Can H₅⁴⁺ as a piece of the triangular lattice hold together at any size?

Nuclei 1–5, each of charge 1, are fixed in the xy plane at (0,1), (0,3), (1,0), (1,2) and (1,4), with x in units of 0.5a and y in units of 0.5a√3. An electron in ℝ³, at distances r₁, …, r₅ from them, has H = −½Δ − 1/r₁ − … − 1/r₅ in atomic units. Does its ground energy E(a), plus the nuclear repulsion, ever fall below hydrogen's −0.5? If the charges are multiplied by t, below which t* does some size fall under the scaled atom's −0.5t²?

Bounds are rounded outwards (lower ones down, upper ones up), with coefficients of −1/a² rounded up and sizes after "up to" rounded down. The gap comes from the printed bounds.

The point group C₂v makes the sites within {1,2} and {3,5} equivalent. The repulsion is u/a with u = 4/1 + 3/1.73 + 2/2.65 + 1/3.46, which with exact distances is between 6.77 and 6.78. So H₅⁴⁺ can be bound only where B = a(−0.5 − E) exceeds u.

Large a. For any vector field F, ‖∇ψ + Fψ‖² ≥ 0 shows that E is above the least value of W = potential + ½div F − ½F². Take F radial, of size Z(1 − r²/(0.5a)²), within 0.5a of each nucleus Z, and zero elsewhere. There the other charges Z′, at distances xa, attract by at most Φ/a + Gr/a², with Φ = Σ Z′/x and G = Σ Z′/(x(x − 0.5)). So W ≥ −Z²/2 − Φ/a − Gr/a² + (Z²r²/2 − 2Zr)/(0.5a)². Minimizing over r leaves −Z²/2 − Φ/a − (2 + 0.25G/Z)²/(0.5a²). Outside, W is harmonic, and it jumps up on leaving a sphere, so it is no lower. With exact distances and Φ and G rounded up, E is above the least of these:
site 1: Φ = 2/1 + 1/1.73 + 1/2.65 ≈ 2.96 and G = 2/(1×0.5) + 1/(1.73×1.23) + 1/(2.65×2.15) ≈ 4.65, giving −0.5 − 2.96/a − 20.1/a²;
site 3: Φ = 1/1 + 1/1.73 + 1/2.65 + 1/3.46 ≈ 2.25 and G = 1/(1×0.5) + 1/(1.73×1.23) + 1/(2.65×2.15) + 1/(3.46×2.96) ≈ 2.75, giving −0.5 − 2.25/a − 14.5/a²;
site 4: Φ = 2/1 + 2/1.73 ≈ 3.16 and G = 2/(1×0.5) + 2/(1.73×1.23) ≈ 4.94, giving −0.5 − 3.16/a − 21/a².

Small a. E rises with a (Lieb–Simon) from the united atom's −12.5, so B ≤ u up to a = 6.77/12 ≥ 0.56. Birman–Schwinger floors carry that on. They keep 4 shells of Sturmians a site, and overstate the attraction by giving all later shells the next one's strength, 1/5:
E(0.56) ≥ −5.1 covers a ≤ 6.77/4.6, so up to 1.4.
E(1.4) ≥ −2.86 covers a ≤ 6.77/2.36, so up to 2.8.
E(2.8) ≥ −1.89 covers a ≤ 6.77/1.39, so up to 4.8.
E(4.8) ≥ −1.64 covers a ≤ 6.77/1.14, so up to 5.9.
From 5.9 on, the large-a formula gives B ≤ 6.72 ≤ 6.77. So no size of this H₅⁴⁺ is bound. With 1, 2 and 3 shells the steps only get to 1.6, 3 and 4.4. It takes 4 steps with 4 shells (90 ms) and 4 steps with 6 shells (0.2 s).

Charges times t, at size a/t, have t² times the energy and t³ times the repulsion, so t* = sup B/u. (Below it the cluster beats one atom and bare nuclei, though it may still break up in other ways.) The floors below use 12 shells, or where starred Neumann bracketing with a sphere around each nucleus. Between rows E rises, and a²E lies above its chord, being a minimum of functions linear in a. That gives a ceiling on B throughout the stretch from the row before. The last column, from Gaussians, is uncertified.
a | E ≥ | B ≤ | B ≤, throughout | B ≈
0.5 | −5.414 | 2.46 | 2.71 | 2.46
1 | −3.524 | 3.03 | 3.03 | 3.02
1.5 | −2.668 | 3.26 | 3.26 | 3.25
2 | −2.175 | 3.35 | 3.35 | 3.34
2.5 | −1.853 | 3.39 | 3.39 | 3.37
3 | −1.627 | 3.39 | 3.40 | 3.36
4 | −1.337 | 3.35 | 3.41 | 3.30
5 | −1.166 | 3.33 | 3.37 | 3.24
6 | −1.061 | 3.37 | 3.38 | 3.19
8 | −0.9493 | 3.60 | 3.61 | 3.16
10 | −0.8996 | 4.00 | 4.00 | 3.16
12 | −0.8761 | 4.52 | 4.52 | 3.16
15 | −0.8024* | 4.54 | 4.61 | 3.16
Beyond 15, the large-a formula gives B ≤ 4.56. At a = 2.5 a Sturmian trial function has E ≤ −1.84, so B reaches 3.35. The ceiling 4.61 comes from 12 ≤ a ≤ 15, where B is really about 3.16, so most of the slack there is in the floors. So 3.35/6.78 ≤ t* ≤ 4.61/6.77, or t* is in [0.494, 0.681], a gap of 38% of the lower end.